A two-electron InN quantum dot in a magnetic field

Two electrons move in a continuous plane with ħω₀ = 0.5 meV of parabolic confinement and a perpendicular field of 0.2 T. InN is modelled by one band with m* = 0.07, dielectric constant 15 and |g*| = 1.7, taking 1 hartree = 27211.4 meV and μ_B = 0.057884 meV/T as exact. Is the ground state a singlet or a triplet?

Bounds on ε, on energies and on the fields at which levels change order are rounded outwards (lower ones down, upper ones up). Percentages come from the printed bounds.

In meV, ½ħω_c = 0.057884 × 0.2/0.07 = 0.165383, ħω = √(0.5² + 0.165383²) = 0.526642, and the effective hartree is 27211.4 × 0.07/15² = 8.46577. So the relative motion is p² + r²/4 + λ/r with λ = √(8.46577/0.526642) = 4.00936. If λ/r raises its lowest level of angular momentum m by ε, the energy is 0.526642(2 + m + ε) − 0.165383m, less 1.7 × 0.057884 × 0.2 = 0.019681 for the triplets of odd m. Only m ≥ 0 can win.

In the free state, Bazley gives ε ≥ min(λ/⟨r⟩, 2), and first order ε ≤ λ⟨r⟩/(2m + 1). The tangent 1/r ≥ 3/2a − r²/2a³ leaves an oscillator.
m | ⟨r⟩ | Bazley | a | tangent | first order
0 | √(π/2) | 2.000 | 2.2 | 2.7337 + 1(√0.2469 − 1), so 2.230 | 5.025
1 | (3/2)√(π/2) | 2.000 | 2.4 | 2.5059 + 2(√0.4199 − 1), so 1.801 | 2.513
2 | (15/8)√(π/2) | 1.706 | 2.8 | 2.1479 + 3(√0.6347 − 1), so 1.537 | 1.885

Now let f be that state times n powers of r. Rayleigh–Ritz gives upper bounds, and the inner projection λ/r ≥ λ|g⟩⟨g|r|g⟩⁻¹⟨g|, on the functions g = (free Hamiltonian − energy)f, gives lower ones.
m | at λ = 0 | simple bounds | n = 8
0 | 1.053 | [2.227, 3.700] | [2.55540, 2.55541]
1 | 1.395 | [2.448, 2.719] | [2.51328, 2.51329]
2 | 1.776 | [2.674, 2.769] | [2.68754, 2.68755]
The tangent at a = 3.1 puts m = 3 above 2.833 even with the Zeeman term, and rises by about 0.28 for each further m. So the ground state is the m = 1 triplet, with the m = 0 singlet 0.04211 to 0.04213 meV higher. Of the listed m, the simple bounds would leave m = 0, 1 and 2 open.

The first five m have these energies at other fields, where a higher m may lie lower.
B (T) | ħω | λ | m = 0 | m = 1 | m = 2 | m = 3 | m = 4
0 | √(0.25 + 0²) = 0.5000 | 4.115 | [2.452, 2.453] | [2.585, 2.586] | [2.886, 2.887] | [3.263, 3.264] | [3.679, 3.680]
0.05 | √(0.25 + 0.04135²) = 0.5017 | 4.108 | [2.459, 2.460] | [2.546, 2.547] | [2.812, 2.813] | [3.144, 3.145] | [3.525, 3.526]
0.1 | √(0.25 + 0.08269²) = 0.5068 | 4.087 | [2.478, 2.479] | [2.522, 2.523] | [2.754, 2.755] | [3.044, 3.045] | [3.393, 3.394]
0.3 | √(0.25 + 0.24807²) = 0.55816 | 3.895 | [2.675, 2.676] | [2.552, 2.553] | [2.677, 2.678] | [2.825, 2.826] | [3.075, 3.076]
0.4 | √(0.25 + 0.3308²) = 0.5995 | 3.758 | [2.832, 2.833] | [2.631, 2.632] | [2.713, 2.714] | [2.805, 2.806] | [3.019, 3.020]
0.6 | √(0.25 + 0.4961²) = 0.7044 | 3.467 | [3.220, 3.221] | [2.875, 2.876] | [2.890, 2.891] | [2.887, 2.888] | [3.052, 3.053]

These selected pairs of levels provably change order:
m | n | between (T) | width/upper end | time
0 and 1 | 2 | not resolved | – | –
0 and 1 | 3 | 0.1484 and 0.1516 | 2.1% | 0.21 s
0 and 1 | 4 | 0.14999 and 0.15000 | 0.0067% | 0.21 s
1 and 3 | 8 | 0.61725 and 0.61726 | 0.0016% | 0.27 s
1 and 2 | 8 | 0.65355 and 0.65356 | 0.0015% | 0.29 s